The valence population of Ca in triplet CaGe from energy bounds alone

CaGe has a bond of 2.83 Å, with z pointing from Ca to Ge. Ĥ is the Coulomb Hamiltonian of 6 electrons (46 more are frozen) in 8 orbitals: 12σ² 13σ² 6π² of Hartree–Fock (ROHF) in cc-pVTZ, and the 4 virtual combinations closest to the ANO-RCC-MB space. Its rounded integrals define a finite-basis problem, not the continuum one. Energies are in mEh, with totals counted from E(ROHF) = −2752.126 Eh. The spin-averaged Fock levels are 12σ −531 (84% on Ge), 13σ −209 (55% on Ca), 6π −87 (91% on Ge), 14σ 3 (62% on Ca), 7π 70 (91% on Ca) and 15σ 172 (67% on Ca). Percentages are uncertified weights of orbitals on atoms and, below, of vectors in excitations i → a of the ROHF determinant (only the largest are listed).

ψ is the lowest of 384 ³A₂ states (in C₂v), and A is the valence population of Ca, the number of electrons in its atomic orbitals. Operators are projected on these states. Atomic orbitals are the valence ANO-RCC-MB functions, projected on the active orbitals and Löwdin-orthogonalized. Enclose ⟨A⟩ in ψ from the concavity of the lowest energy of Ĥ + λA, using a sharp floor under the second level and these trial states, found anew at each λ in fixed orbitals: configuration interaction truncated by excitation rank. Bounds are rounded outwards. Widths are taken from the printed bounds; other table entries, intermediate steps and diagnostics use unrounded values.

As exceptions, the worked example's bounds on ⟨A⟩, its δ, each λ* and ratios quoted in the text come from the printed numbers. The Ritz bound U is rounded up, and Temple's L down.

Shell by shell, ROHF gives 2×0.1578 (12σ) + 2×0.5527 (13σ) + 2×0.0915 (6π) ≈ 1.604. A's spectrum lies between A₋ = 0 and A₊ = 6. With ψ as a trial state, the lowest ³A₂ level of Ĥ + λ(A − 1.6) obeys E₀(λ) ≤ E₀(0) + λ(⟨A⟩ − 1.6). So ⟨A⟩ is enclosed by a Ritz bound U ≥ E₀(0) and Temple's L = E − σ²/(β − E) ≤ E₀(±λ), where E and σ are a trial state's mean energy and spread. β is the second level (at λ = 0, 78% 13σ → 14σ) rounded down, and is proved by an untimed Cholesky factorization after lifting the lowest state. λ is in mEh.

CISDTQ (349 functions) has U = −49.813. At λ = 10, L = −49.4941 − 4.7163²/(13 + 49.4941) ≈ −49.9, so ⟨A⟩ ≥ 1.6 + (−49.850 + 49.813)/10 ≈ 1.59. At λ = −10, L = −50.5223 − 4.2477²/(11 + 50.5223) ≈ −50.816, so ⟨A⟩ ≤ 1.6 + (−49.813 + 50.816)/10 ≈ 1.71.
λ | E | σ | β | L | ⟨A⟩
−50 | −57.510 | 3.03 | 2 | −57.665 | ≤ 1.76
−20 | −51.633 | 3.94 | 10 | −51.886 | ≤ 1.71
−10 | −50.522 | 4.25 | 11 | −50.816 | ≤ 1.71
−5 | −50.118 | 4.39 | 12 | −50.429 | ≤ 1.73
−2 | −49.924 | 4.46 | 12 | −50.246 | ≤ 1.82
0 | −49.814 | 4.51 | 12 | −50.143 | –
2 | −49.719 | 4.56 | 12 | −50.056 | ≥ 1.47
5 | −49.606 | 4.62 | 13 | −49.948 | ≥ 1.57
10 | −49.494 | 4.72 | 13 | −49.850 | ≥ 1.59
20 | −49.551 | 4.86 | 13 | −49.929 | ≥ 1.59
50 | −51.857 | 4.92 | 12 | −52.237 | ≥ 1.55

Summed over excited states, the uncertified curvature −E₀″(0) is χ = 2×0.323²/162 (25% 13σ 6π → 14σ 7π) + 2×0.242²/174 (36% 13σ 6π → 14σ 7π) + 2×0.261²/274 (33% 13σ → 15σ) + 2×0.217²/419 (18% 12σ → 15σ) + … ≈ 0.00389. If the uncertainty δ = U − L(0) = 0.330 and χ stayed constant, ±λ would give a width of 2δ/λ + χλ, which is least, 0.10, at λ* = √(0.660/0.00389) ≈ 13. Of the actual 0.12, rounding aside, about 60% comes from the errors of L, 37% from curvature and the rest from the error of U.

For each trial space, trying round λ in a range set by λ*, the excitation gap and A's spread, and with the width in units of 0.0471, the distance from ROHF's 1.6039 to the uncertified true 1.6510:
trial | dimension | ms each | δ | λ* | best λ tried | lower | upper | width
ROHF | 1 | <0.1 | 1300 | 820 | 50, −20 | A₋ | A₊ | 130
CIS | 15 | 0.2 | 660 | 580 | 200, −100 | 0 | A₊ | 130
CISD | 85 | 0.4 | 27 | 120 | 200, −50 | 1.1 | 2.4 | 28
CISDT | 227 | 2 | 8.5 | 66 | ±50 | 1.46 | 2.01 | 12
CISDTQ | 349 | 7 | 0.33 | 13 | ±10 | 1.59 | 1.71 | 2.5
CISDTQ5 | 383 | 8 | 0.00038 | 0.44 | ±0.5 | 1.6493 | 1.6529 | 0.076

From CISDTQ to CISDTQ5, δ shrinks 870-fold and the width 33-fold. The ROHF value, 1.60392, is first excluded by CISDTQ5, and that proves that correlation in this space raises ⟨A⟩ by 0.0453 to 0.0490. The net charge on Ca, 2 − ⟨A⟩, lies in [0.3471, 0.3507]. Of the uncertified shift, 0.0471, changes of occupation (chiefly 12σ −0.017, 13σ −0.347, 14σ +0.323, 7π +0.036 and 15σ +0.019) supply 0.0505. The other −0.0034 is off-diagonal, A_pq times the density matrix, with its largest terms from 13σ–15σ (2×0.235×(−0.101) ≈ −0.047), 6π–7π (4×0.288×0.0249 ≈ 0.029) and 13σ–14σ (2×0.406×0.0318 ≈ 0.026).

Varying Ca–Ge, with new orbitals but λ kept near its best value above, CISDTQ5 gives:
Ca–Ge | ROHF value | β − U | δ | λ | lower | upper
2.50 Å | 1.493 | 64 | 8.6×10⁻⁶ | ±0.2 | 1.59004 | 1.59090
2.83 Å | 1.604 | 62 | 0.00038 | ±0.5 | 1.6493 | 1.6529
3.30 Å | 1.754 | 60 | 0.0016 | ±1 | 1.7325 | 1.7399
3.80 Å | 1.863 | 57 | 0.00070 | ±0.5 | 1.8384 | 1.8430
4.50 Å | 1.948 | 57 | 5.8×10⁻⁵ | ±0.2 | 1.95274 | 1.95359

So ⟨A⟩ rises at each step from 2.50 Å to 4.50 Å.